Symmetry sectors of spinless fermions on a graph of six sites and eleven bonds

The bonds ⟨ij⟩ are 1–2, 1–3, 1–4, 1–5, 2–5, 2–6, 3–5, 3–6, 4–5, 4–6, 5–6. N fermions have H = Σ [V nᵢnⱼ − t(cᵢ†cⱼ + cⱼ†cᵢ)]. Enclose the lowest eigenvalue E₀, and find its symmetry, for
  (a) N = 4; t = −1; V = 6
  (b) N = 4; t = 2 on 1–5, 2–5, 3–5, 4–5, 5–6 and −1 elsewhere; V = −4 on 2–5, 3–5, 4–5 and 6 elsewhere
  (c) N = 4; t = 1 on 1–5, 2–5, 3–5, 4–5, 5–6 and 2 elsewhere; V = 3 on 2–5, 3–5, 4–5 and 2 elsewhere

Bounds are rounded outwards (lower ones down, upper ones up), and the distance from E₀ to the levels of any other sector is rounded down.

(a) Label each site by its occupation, and order the creation operators by site. A symmetry relabels them, and reordering gives a sign. Split the 15 states by their signs under the site swap (1 6)(2 3) and the site swap (1 6). In a sector, the amplitudes of a few configurations fix the rest, and each row below gives Hψ at one of them.

Sector (+ +), on 110110: one level, 30.

Sector (+ −), on 111100, 111010, 111001, 110110, 110101, 110011: [[18, 1, 1, −2, −2, 0], [1, 30, 1, 0, 0, −2], [2, 2, 24, 0, 0, 2], [−1, 0, 0, 30, 1, −1], [−2, 0, 0, 2, 24, 1], [0, −2, 1, −2, 1, 30]]. Its characteristic polynomial is x⁶ − 156x⁵ + 10058x⁴ − 342870x³ + 6513673x² − 65336250x + 270093096 = (x³ − 84x² + 2329x − 21294)(x³ − 72x² + 1681x − 12684). At x = 17 − u, x³ − 72x² + 1681x − 12684 is −(u³ + 21u² + 100u + 2), which has no zero for u ≥ 0, and at x = 17.1 it has the other sign, 7.791. At x = 22 − u, x³ − 84x² + 2329x − 21294 is −(u³ + 18u² + 85u + 64). So the lowest root lies between 17 and 17.1.

Sector (− +), on 111100, 111010, 110110, 011110: [[18, 1, −2, −1], [1, 30, 0, 1], [−1, 0, 30, −1], [−2, 2, −4, 18]]. Its polynomial is x⁴ − 96x³ + 3373x² − 51276x + 284580 = (x − 30)(x³ − 66x² + 1393x − 9486). At x = 15.95 − u, x³ − 66x² + 1393x − 9486 is −(u³ + 18.15u² + 50.8075u + 0.495…), and at x = 15.96 it is about 0.011. The factor x − 30 vanishes at 30. So the lowest root lies between 15.95 and 15.96.

Sector (− −), on 110110, 110101, 110011, 100111: [[30, 1, −1, 1], [2, 24, 1, −1], [−2, 1, 30, 0], [4, −2, 0, 30]]. Each diagonal entry, less the sizes of the rest of its row, gives the start of a Gershgorin disc: 27, 20, 27, 24. So no level is below 20.

So 15.95 ≤ E₀ ≤ 15.96, in sector (− +). Every level of the other sectors is at least 1.04 higher. A bound from the fully symmetric sector alone would have been false.

(b) Split the 15 states by their signs under the site swap (1 6)(2 3) and the site swap (1 6).

Sector (+ +), on 110110: one level, 10.

Sector (+ −), on 111100, 111010, 111001, 110110, 110101, 110011: [[18, −2, 1, 4, −2, 0], [−2, 10, −2, 0, 0, −2], [2, −4, 24, 0, 0, −4], [2, 0, 0, 10, −2, −1], [−2, 0, 0, −4, 24, −2], [0, −2, −2, −2, −2, 20]]. Gershgorin's discs start at 9, 4, 14, 5, 16, 12. So no level is below 4.

Sector (− +), on 111100, 111010, 110110, 011110: [[18, −2, 4, 2], [−2, 10, 0, 1], [2, 0, 10, −1], [4, 2, −4, −12]]. Its polynomial is x⁴ − 26x³ − 22x² + 4072x − 22520 = (x − 10)(x³ − 16x² − 182x + 2252). At x = −12.61 − u, x³ − 16x² − 182x + 2252 is −(u³ + 53.83u² + 698.5563u + 2.31…), and at x = −12.6 it is 4.664. The factor x − 10 vanishes at 10. So the lowest root lies between −12.61 and −12.6.

Sector (− −), on 110110, 110101, 110011, 100111: [[10, −2, −1, 1], [−4, 24, −2, 2], [−2, −2, 20, 0], [4, 4, 0, 20]]. Gershgorin's discs start at 6, 16, 16, 12. So no level is below 6.

So −12.61 ≤ E₀ ≤ −12.6, in sector (− +). Every level of the other sectors is at least 16.60 higher. A bound from the fully symmetric sector alone would have been false.

(c) Split the 15 states by their signs under the site swap (1 6)(2 3) and the site swap (1 6).

Sector (+ +), on 110110: one level, 12.

Sector (+ −), on 111100, 111010, 111001, 110110, 110101, 110011: [[6, −1, −2, 2, 4, 0], [−1, 12, −1, 0, 0, 4], [−4, −2, 8, 0, 0, −2], [1, 0, 0, 12, −1, 2], [4, 0, 0, −2, 8, −1], [0, 4, −1, 4, −1, 11]]. Its polynomial is x⁶ − 57x⁵ + 1280x⁴ − 14317x³ + 82317x² − 220646x + 189240 = (x − 12)(x² − 14x + 19)(x³ − 31x² + 287x − 830). At x = 6 − u, x³ − 31x² + 287x − 830 is −(u³ + 13u² + 23u + 8). The factor x² − 14x + 19 first vanishes at 7 − √30 ≈ 1.52 and x − 12 vanishes at 12. The lowest root is 7 − √30 ≈ 1.5228.

Sector (− +), on 111100, 111010, 110110, 011110: [[6, −1, 2, 1], [−1, 12, 0, −2], [1, 0, 12, 2], [2, −4, 8, 9]]. Its polynomial is x⁴ − 39x³ + 529x² − 2937x + 5724 = (x − 12)(x³ − 27x² + 205x − 477). At x = 5.3 − u, x³ − 27x² + 205x − 477 is −(u³ + 11.1u² + 3.07u + 0.053), and at x = 5.4 it is 0.144. The factor x − 12 vanishes at 12. So the lowest root lies between 5.3 and 5.4.

Sector (− −), on 110110, 110101, 110011, 100111: [[12, −1, 2, −2], [−2, 8, −1, 1], [4, −1, 11, 0], [−8, 2, 0, 11]]. Its polynomial is x⁴ − 42x³ + 628x² − 3987x + 9130 = (x − 11)(x³ − 31x² + 287x − 830). At x = 6.4 − u, x³ − 31x² + 287x − 830 is −(u³ + 11.8u² + 13.08u + 0.816), and at x = 6.5 it is 0.375. The factor x − 11 vanishes at 11. So the lowest root lies between 6.4 and 6.5.

So E₀ = 7 − √30 ≈ 1.5228, in sector (+ −). Every level of the other sectors is at least 3.77 higher. A bound from the fully symmetric sector alone would have been false.